Weighted clusters for the spin-1 bilinear-biquadratic model on the J₁–J₂ triangular lattice, J = (1, 0.5), b = 0.5

Spins 1 sit on the infinite J₁–J₂ triangular lattice. Its 2D cell has one site (A), and A(1,0) is A shifted by (1,0) cells. Each cell's six bonds form two symmetry classes:
class 1, J₁ = 1: A–A(1,0), A–A(0,1), A–A(1,−1) (first neighbours, making a connected net)
class 2, J₂ = 0.5: A–A(1,1), A–A(2,−1), A–A(1,−2) (second neighbours, making separate nets)
H = Σ J [Sᵢ·Sⱼ + b (Sᵢ·Sⱼ)²] counts each bond once, with b = 0.5 and ħ = 1. Bound the ground-state energy per site, e.

Bounds are rounded outwards (lower ones down, upper ones up). Unless stated otherwise, gaps and percentages come from the printed numbers.

Let c₁, c₂ be the means of ⟨S·S⟩ over each class and q₁, q₂ those of ⟨(S·S)²⟩ over each class. Then e = 3c₁ + 1.5 c₂ + 1.5 q₁ + 0.75 q₂. One bond has S·S = −2, −1, 1 at total spin 0, 1, 2, with levels 0, −0.5, 1.5 in class 1; 0, −0.25, 0.75 in class 2. Term by term, e ≥ −3 × 0.5 − 3 × 0.25 = −2.2500.

Any state bounds e from above. These repeat a unit along the given cell vectors, perhaps with commuting or disjoint gates on top, so that interval arithmetic can evaluate them on the infinite lattice.
optimized unit | repeated by | e ≤
four unentangled spins | (2,0) (0,2) | 1.75 + 10⁻⁶
one 10-site and one 6-site cluster | (4,−4) (2,2) | 1.5815
one 10-site and one 6-site cluster joined by five 3-site gates | (4,−4) (2,2) | 1.5251

For Anderson's cluster bound, spread one cell's total couplings, 3 for c₁, 1.5 for c₂, 1.5 for q₁ and 0.75 for q₂, over the matching terms in a cluster, to make an operator W. Averaged over its symmetry copies, ⟨W⟩ = e in the ground state, so e ≥ λ for its lowest eigenvalue λ. The weights can be tuned, and other terms added with weights that cancel over equivalent places, since neither changes that average. These are six of 42 clusters tried with tuned weights, each the best trade-off of bound and simplicity in its size range, except III, picked as a weaker contrast:
I, a tetrahedron: A, A(1,0), A(0,−1), A(−1,1)
II, A with four of its twelve neighbours: A, A(−1,0), A(0,−1), A(−1,1), A(1,0)
III, a class-2 triangle with three of its 22 neighbours: A, A(1,1), A(−1,2), A(1,0), A(−1,1), A(0,2)
IV, A with six of its twelve neighbours: A, A(1,0), A(−1,0), A(0,1), A(0,−1), A(1,−1), A(−1,1)
V, a tetrahedron with four of its 20 neighbours: A, A(1,0), A(0,1), A(1,1), A(2,0), A(1,−1), A(−1,1), A(0,2)
VI, a tetrahedron with six of its 20 neighbours: A, A(1,0), A(0,1), A(1,1), A(2,−1), A(−1,2), A(2,0), A(1,−1), A(−1,1), A(0,2)

The table has certified lower bounds on e, with the number of free weights in brackets. The gap is from a row's best bound to the best trial state's energy, relative to 1.4749, that state's depth below the infinite-temperature energy 3.
cluster | sites | bonds by class | equal weights | tuned weights | added pair terms | added four-site terms | gap | seconds
I | 4 | 3+3 | −0.0898 | none free | none free | none free | 109% | <0.1
II | 5 | 6+3 | 0.3345 | 0.5840 (8) | none free | 0.5840 (9) | 64% | 0.1
III | 6 | 6+6 | −0.5861 | none free | none free | none free | 143% | <0.1
IV | 7 | 12+6 | 0.7473 | 0.7836 (2) | none free | none free | 50% | 0.2
V | 8 | 13+7 | 0.4541 | 0.9638 (10) | 0.9704 (12) | 1.0028 (32) | 35% | 2
VI | 10 | 19+11 | 0.8935 | 1.0542 (16) | 1.0590 (22) | not run | 32% | 13
On VI, tuned weights close 25% of the gap from 0.8935 and added pair terms 0.76%. The 5 sites of II beat the 6 of III by 1.1701.

Number the sites of V from 1 to 8. Each row's terms share its weight evenly.
for | terms | equal weight | mean in a ground state of that W | tuned weight
c₁ | 1–2, 1–3, 2–4, 3–4 | 12/13 | −0.548 | 0.961
c₁ | 1–6, 1–7, 4–5, 4–8 | 12/13 | −0.642 | 0.255
c₁ | 2–3 | 3/13 | 0.686 | 0.63
c₁ | 2–5, 2–6, 3–7, 3–8 | 12/13 | −0.623 | 1.154
c₂ | 1–4 | 3/14 | −0.648 | 0.067
c₂ | 2–7, 2–8, 3–5, 3–6 | 6/7 | −0.551 | 1.186
c₂ | 5–6, 7–8 | 3/7 | −0.744 | 0.247
q₁ | 1–2, 1–3, 2–4, 3–4 | 6/13 | 1.231 | 0.564
q₁ | 1–6, 1–7, 4–5, 4–8 | 6/13 | 1.352 | 0.141
q₁ | 2–3 | 3/26 | 1.309 | 0.237
q₁ | 2–5, 2–6, 3–7, 3–8 | 6/13 | 1.269 | 0.558
q₂ | 1–4 | 3/28 | 1.412 | 0.049
q₂ | 2–7, 2–8, 3–5, 3–6 | 3/7 | 1.297 | 0.658
q₂ | 5–6, 7–8 | 3/14 | 1.227 | 0.043
Equal weights let c₁ be −0.642 on 1–6 but 0.686 on the equivalent 2–3. Tuning gives these two terms the weights 0.064 and 0.63, and both means become −0.379 in a mixture of the tuned W's lowest states. For total Sᶻ = 0, 1, 2, 3, 4, W's lowest levels are 0.9635, 0.9635, 0.9635, 0.9639, 0.9639, and no other sector goes below the least of them. With these rounded weights, interval Cholesky factorization proves W ≥ 0.9635, so e ≥ 0.9635. The table's 0.9638 comes from a separate certificate, with the weights tuned to seven decimals.

That optimum still tells apart operators that the lattice makes equivalent. Added terms equalize the sets (a) and (b) in turn.
set | added terms | mean just before its turn | weight
(a) | S·S on 1–5, 1–8, 4–6, 4–7 | 0.796 | 0.1345
(a) | S·S on 5–8, 6–7 | 0.707 | −0.1345
(b) | (S·S)² on 1–5, 1–8, 4–6, 4–7 | 1.157 | 0.1019
(b) | (S·S)² on 5–8, 6–7 | 1.116 | −0.1019
The 14 earlier weights are now 1.0113, 0.2439, 0.6255, 1.1193, 0.0623, 1.181, 0.2567, 0.5599, 0.1262, 0.2416, 0.5723, 0.0298, 0.6524, 0.0678. With this rounding, W ≥ 0.9703, so e ≥ 0.9703, a gain of 0.0068. With unrounded weights, the two steps bring 58% and 42% of the gain. The table's 0.9704 comes from a separate certificate, with the weights tuned to seven decimals.

The best lower bound is the table's entry for VI with added pair terms, whose certificate isn't printed. So 1.0590 ≤ e ≤ 1.5251, which is 0.2249 to 0.6910 below the unentangled state's 1.75.
uncertified mean | optimum of cluster VI | best trial state | difference × coefficient in e
c₁ | −0.4014 | −0.3972 | 0.0126
c₂ | −0.4583 | −0.2912 | 0.2507
q₁ | 1.3158 | 1.3893 | 0.1103
q₂ | 1.3030 | 1.4260 | 0.0923
The last column adds up to 0.4659, which differs from cluster VI's gap of 0.4661 owing to rounding.

Retuning cluster V, without added terms, at other values of b gives these bounds, beside its uncertified means:
b | e ≥ | c₁ | c₂ | q₁ | q₂
−0.1 | −3.0359 | −0.47 | −0.55 | 1.78 | 1.86
0.1 | −1.5203 | −0.47 | −0.54 | 1.54 | 1.59
0.3 | −0.2128 | −0.42 | −0.51 | 1.36 | 1.32
0.7 | 2.1007 | −0.35 | −0.53 | 1.27 | 1.20
0.9 | 3.2120 | −0.32 | −0.53 | 1.25 | 1.18
1.3 | 5.3688 | −0.28 | −0.47 | 1.20 | 1.15
Used as a trial state at another b, the original ground state has energy e + (3q₁ + 1.5 q₂)(b − 0.5), which can't be below that row's bound. Since e ≤ 1.5251, b = 1.3 gives 3q₁ + 1.5 q₂ ≥ (5.3688 − 1.5251)/0.8 ≥ 4.804 and b = −0.1 gives 3q₁ + 1.5 q₂ ≤ (−3.0359 − 1.5251)/(−0.6) ≤ 7.602.